Interstitial ordering on the simple cubic lattice, with V₁, V₂, V₃, V₄ and V₅

The infinite simple cubic lattice consists of the integer points (x, y, z), with metric R² = x² + y² + z². Each site has an occupation n = 0 or 1, and H = Σ V nᵢnⱼ, counting each pair once, with couplings labelled by symmetry class. The particles model guest atoms in the large cages of a perovskite framework, ignoring any lower symmetry of the host.

class | R² | example | pairs per site
1 | 1 | (0,0,0) to (1,0,0) | 3
2 | 2 | (0,0,0) to (1,1,0) | 6
3 | 3 | (0,0,0) to (1,1,1) | 4
4 | 4 | (0,0,0) to (2,0,0) | 3
5 | 5 | (0,0,0) to (2,1,0) | 12

Bound the least energy per site E₀ at each filling θ from 0 to 1/2, for (V₁, V₂, V₃, V₄, V₅) = (4, 1, −1, −1, 1), (5, 4, 1, −4, 1) and (20, 5, −5, 3, −11).

With spatial averages θ = ⟨n⟩ and P = ⟨nᵢnⱼ⟩, the energy per site is E = 3V₁P₁ + 6V₂P₂ + 4V₃P₃ + 3V₄P₄ + 12V₅P₅. An inequality that holds in every state of a small cluster can be averaged over all the cluster's symmetry images. That makes it a linear constraint on these moments in any configuration, periodic or not. Below, a, b, c, … are the values on a cluster's sites, in order, and brackets give the classes of their pairs. Coexisting domains of two structures attain the chord between their points (θ, E). Kanamori's method proves a chord to be E₀ by writing E minus the chord as a sum of nonnegative terms.

For (4, 1, −1, −1, 1), E = 12P₁ + 6P₂ − 4P₃ − 3P₄ + 12P₅. A search of periodic cells suggests these structures, with moments (θ, P₁, P₂, P₃, P₄, P₅):
I: the empty lattice; (0, 0, 0, 0, 0, 0); E = 0
II: particles only at (0,0,0), with periods (1,1,1), (1,−1,1), (−1,1,1) (4-site cell); (1/4, 0, 0, 1/4, 1/4, 0); E = −7/4
III: particles only where x + y + z ≡ 0 mod 2 (2-site cell); (1/2, 0, 1/2, 0, 1/2, 0); E = 3/2

On the right triangle a (0,0,0), b (2,0,0), c (0,1,0) [ac in class 1; ab in 4; bc in 5], the integer N = b+c−a has ⟨N⟩ = θ and ⟨N²⟩ = 3θ − 2P₁ − 2P₄ + 2P₅, so N(N−1) ≥ 0 gives L₁ = θ − P₁ − P₄ + P₅ ≥ 0.
On the right triangle a (0,0,0), b (1,1,0), c (0,0,1) [ac in 1; ab in 2; bc in 3], (a−b+c)(a−b+c−1) ≥ 0 gives L₂ = θ + P₁ − P₂ − P₃ ≥ 0.
Chord I–II is exact, as E + 7θ = 3L₁ + 4L₂ + 11P₁ + 10P₂ + 9P₅ ≥ 0.
On the sites of L₁, (a−b+c)(a−b+c−1) ≥ 0 gives L₃ = θ + P₁ − P₄ − P₅ ≥ 0.
On a (−1,−1,0), b (0,0,0), c (1,0,0), d (0,1,0) [bc, bd in 1; ab, cd in 2; ac, ad in 5], N = a+b+c+d has ⟨N⟩ = 4θ and ⟨N²⟩ = 4θ + 4P₁ + 4P₂ + 4P₅, so (N−1)(N−2) ≥ 0 gives L₄ = 1 − 4θ + 2P₁ + 2P₂ + 2P₅ ≥ 0.
Chord II–III is exact, as E − (13θ − 5) = (5/2)L₁ + 4L₂ + (1/2)L₃ + 5L₄ ≥ 0.

So at chemical potential μ the ground state has θ = 1/4 for −7 < μ < 13. A linear program at fixed θ also bounds E₀, starting from the range that the one-site moment leaves each term alone (Fréchet's inequalities). The table gives its bound at the θ of II and III as larger clusters are admitted, and the worst gap there, relative to the 17/4 by which III beats a random arrangement with the same θ, which has E = 23/4.

θ | 1/4 | 1/2 | gap
each term alone (Fréchet) | −7/4 | −7/2 | 118%
plus L on ≤ 3 sites | −7/4 | −7/2 | 118%
plus L on ≤ 4 sites | −7/4 | 3/2 | 0

For (5, 4, 1, −4, 1), E = 15P₁ + 24P₂ + 4P₃ − 12P₄ + 12P₅. The candidates are:
I: θ = 0, E = 0
IV: particles only at (0,0,0), with periods (2,0,0), (0,2,0), (0,0,2) (8-site cell); (1/8, 0, 0, 0, 1/8, 0); E = −3/2
II: θ = 1/4, E = −2
V: particles only at (0,0,0), (1,0,0), (0,1,1), with periods (2,0,0), (0,2,0), (0,0,2) (8-site cell); (3/8, 1/12, 1/12, 1/4, 3/8, 1/12); E = 3/4
VI: particles only where y + z ≡ 0 mod 2 (2-site cell); (1/2, 1/6, 1/6, 1/2, 1/2, 1/6); E = 9/2

Chord I–IV is exact, as E + 12θ = 12L₁ + 27P₁ + 24P₂ + 4P₃ ≥ 0.
On the cube a (0,0,0), b (1,0,0), c (0,1,0), d (1,1,0), e (0,0,1), f (1,0,1), g (0,1,1), k (1,1,1), add these lines, whose means follow the arrows:
  −(a + b + c + d + e + f + g + k) → −8θ
  ab + ac + ae + bd + bf + cd + cg + dk + ef + eg + fk + gk → 12P₁
  ad + af + ag + bc + be + bk + ce + ck + df + dg + ek + fg → 12P₂
  ak + bg + cf + de → 4P₃
Over 2⁸ states the least sum is −1, so L₅ = 1 − 8θ + 12P₁ + 12P₂ + 4P₃ ≥ 0.
Chord IV–II is exact, as E − (−4θ − 1) = 12L₁ + L₅ + 15P₁ + 12P₂ ≥ 0.
On the tetrahedron a (1,0,0), b (2,0,0), c (0,1,0), d (0,0,1) [ab in 1; ac, ad, cd in 2; bc, bd in 5], N = a+b+c+d has ⟨N⟩ = 4θ and ⟨N²⟩ = 4θ + 2P₁ + 6P₂ + 4P₅, so (N−1)(N−2) ≥ 0 gives L₆ = 1 − 4θ + P₁ + 3P₂ + 2P₅ ≥ 0.
On the sites of L₅, add:
  −2(a + b + c + d + e + f + g + k) → −16θ
  ab + ac + ae + bd + bf + cd + cg + dk + ef + eg + fk + gk → 12P₁
  ad + af + ag + bc + be + bk + ce + ck + df + dg + ek + fg → 12P₂
  ak + bg + cf + de → 4P₃
Over 2⁸ states the least sum is −3, so L₇ = 3 − 16θ + 12P₁ + 12P₂ + 4P₃ ≥ 0.
Chord II–V is exact, as E − (22θ − 15/2) = (15/2)L₁ + (9/2)L₃ + (3/2)L₄ + 3L₆ + L₇ ≥ 0.
On the sites of L₅, add:
  −3(a + b + c + d + e + f + g + k) → −24θ
  ab + ac + ae + bd + bf + cd + cg + dk + ef + eg + fk + gk → 12P₁
  ad + af + ag + bc + be + bk + ce + ck + df + dg + ek + fg → 12P₂
  ak + bg + cf + de → 4P₃
Over 2⁸ states the least sum is −6, so L₈ = 3 − 12θ + 6P₁ + 6P₂ + 2P₃ ≥ 0.
Chord V–VI is exact, as E − (30θ − 21/2) = (15/2)L₁ + (9/2)L₃ + (3/2)L₄ + 3L₆ + 2L₈ ≥ 0.
So θ = 1/8 for −12 < μ < −4, θ = 1/4 for −4 < μ < 22 and θ = 3/8 for 22 < μ < 30. At θ = 1/2 the linear program's bound, with Fréchet's inequalities always kept, drops from 9/2 to 15/4 without L₁ and 7/2 without L₈. No other single L matters there.

For (20, 5, −5, 3, −11), E = 60P₁ + 30P₂ − 20P₃ + 9P₄ − 132P₅. The candidates are:
I: θ = 0, E = 0
VII: particles only at (0,0,0), (2,1,0), (1,2,0), (1,0,1), (3,1,1), (0,2,1), (1,1,2), (0,1,3), with periods (2,2,2), (2,−2,2), (−2,2,2) (32-site cell); (1/4, 0, 1/16, 1/16, 0, 1/8); E = −127/8
VIII: particles only where x + 2y − z ≡ 0, 1 mod 4 (4-site cell); (1/2, 1/6, 1/4, 1/4, 1/6, 1/3); E = −30

On a (0,−1,0), b (−1,0,0), c (1,0,0), d (0,1,0), e (0,0,2) [ab, ac, bd, cd in 2; ad, bc in 4; ae, be, ce, de in 5], N = a+b+c+d−2e has ⟨N⟩ = 2θ and ⟨N²⟩ = 8θ + 8P₂ + 4P₄ − 16P₅, so N(N−1) ≥ 0 gives L₉ = 3θ + 4P₂ + 2P₄ − 8P₅ ≥ 0.
On a (0,0,−1), b (0,−1,0), c (1,0,0), d (2,0,0), e (0,1,0), f (0,0,1) [cd in 1; ab, ac, ae, bc, bf, ce, cf, ef in 2; af, be in 4; ad, bd, de, df in 5], N = a+b−c−2d+e+f has ⟨N⟩ = θ and ⟨N²⟩ = 9θ + 4P₁ + 4P₄ − 16P₅, so N(N−1) ≥ 0 gives L₁₀ = 2θ + P₁ + P₄ − 4P₅ ≥ 0.
On a (0,0,−1), b (0,−1,0), c (−1,0,0), d (0,0,0), e (1,1,0), f (1,0,1), g (0,1,1), add:
  e + f + g → 3θ
  ad + bd + cd → 3P₁
  ab + ac + bc + ef + eg + fg − (de + df + dg) → 3P₂
  −(ae + bf + cg) → −3P₃
  −(af + ag + be + bg + ce + cf) → −6P₅
Over 2⁷ states the least sum is 0, so L₁₁ = θ + P₁ + P₂ − P₃ − 2P₅ ≥ 0.
On a (0,0,−1), b (0,−1,0), c (0,0,0), d (1,0,0), e (2,0,0), f (0,1,0), g (0,0,1), add:
  3e + d → 4θ
  2de + ac + bc + cf + cg − cd → 5P₁
  ab + af + bg + fg − (ad + bd + df + dg) → 0, in class 2
  ag + bf − 2ce → 0, in class 4
  −2(ae + be + ef + eg) → −8P₅
Over 2⁷ states the least sum is 0, so L₁₂ = 4θ + 5P₁ − 8P₅ ≥ 0.
Chord I–VII is exact, as E + (127/2)θ = (5/2)L₉ + (10/3)L₁₀ + 20L₁₁ + (22/3)L₁₂ + (2/3)P₄ ≥ 0.
On a (0,0,0), b (1,0,0), c (2,1,0), d (2,0,1), e (0,1,1) [ab in 1; ae, bc, bd, cd in 2; be in 3; ac, ad, ce, de in 5], N = a+b−c−d+e has ⟨N⟩ = θ and ⟨N²⟩ = 5θ + 2P₁ + 2P₃ − 8P₅, so N(N−1) ≥ 0 gives L₁₃ = 2θ + P₁ + P₃ − 4P₅ ≥ 0.
On a (0,−1,0), b (−1,0,0), c (0,0,0), d (1,0,0), e (0,1,0), f (0,0,2) [ac, bc, cd, ce in 1; ab, ad, be, de in 2; ae, bd, cf in 4; af, bf, df, ef in 5], N = a+b+c+d+e−2f has ⟨N⟩ = 3θ and ⟨N²⟩ = 9θ + 8P₁ + 8P₂ − 16P₅, so (N−1)(N−2) ≥ 0 gives L₁₄ = 1 + 4P₁ + 4P₂ − 8P₅ ≥ 0.
On a (0,0,−1), b (0,−1,0), c (−1,0,0), d (0,0,0), e (1,0,0), f (0,1,0), g (1,1,0), k (1,0,1), l (0,1,1), add:
  a + b + c + d → 4θ
  ad + bd + cd + eg + ek + fg + fl − (de + df) → 5P₁
  ab + ac + bc + ef + gk + gl + kl − (ae + af + be + cf + dg + dk + dl) → 0, in class 2
  el + fk − (ag + bk + cl) → −P₃
  −(bf + ce) → −2P₄
  −(ak + al + bg + bl + cg + ck) → −6P₅
Over 2⁹ states the least sum is 0, so L₁₅ = 4θ + 5P₁ − P₃ − 2P₄ − 6P₅ ≥ 0.
Chord VII–VIII is not proved: E − (−(113/2)θ − 139/56) = (69/7)L₁₀ + (281/14)L₁₁ + (7/2)L₁₂ + (1/2)L₁₃ + (139/56)L₁₄ + (3/7)L₁₅ ≥ 0 falls 41/56 short, at moments (13/28, 1/7, 1/4, 3/14, 3/14, 9/28) for which no structure was found.
At θ = 1/2 the linear program's bound drops from −215/7 to −131/4 without L₁₀, −139/4 without L₁₁, −123/4 without L₁₂, −402/13 without L₁₄ and −123/4 without L₁₅. No other single L matters there.

The searches whose results were kept took 0.8 s, with candidate clusters and inequalities already listed.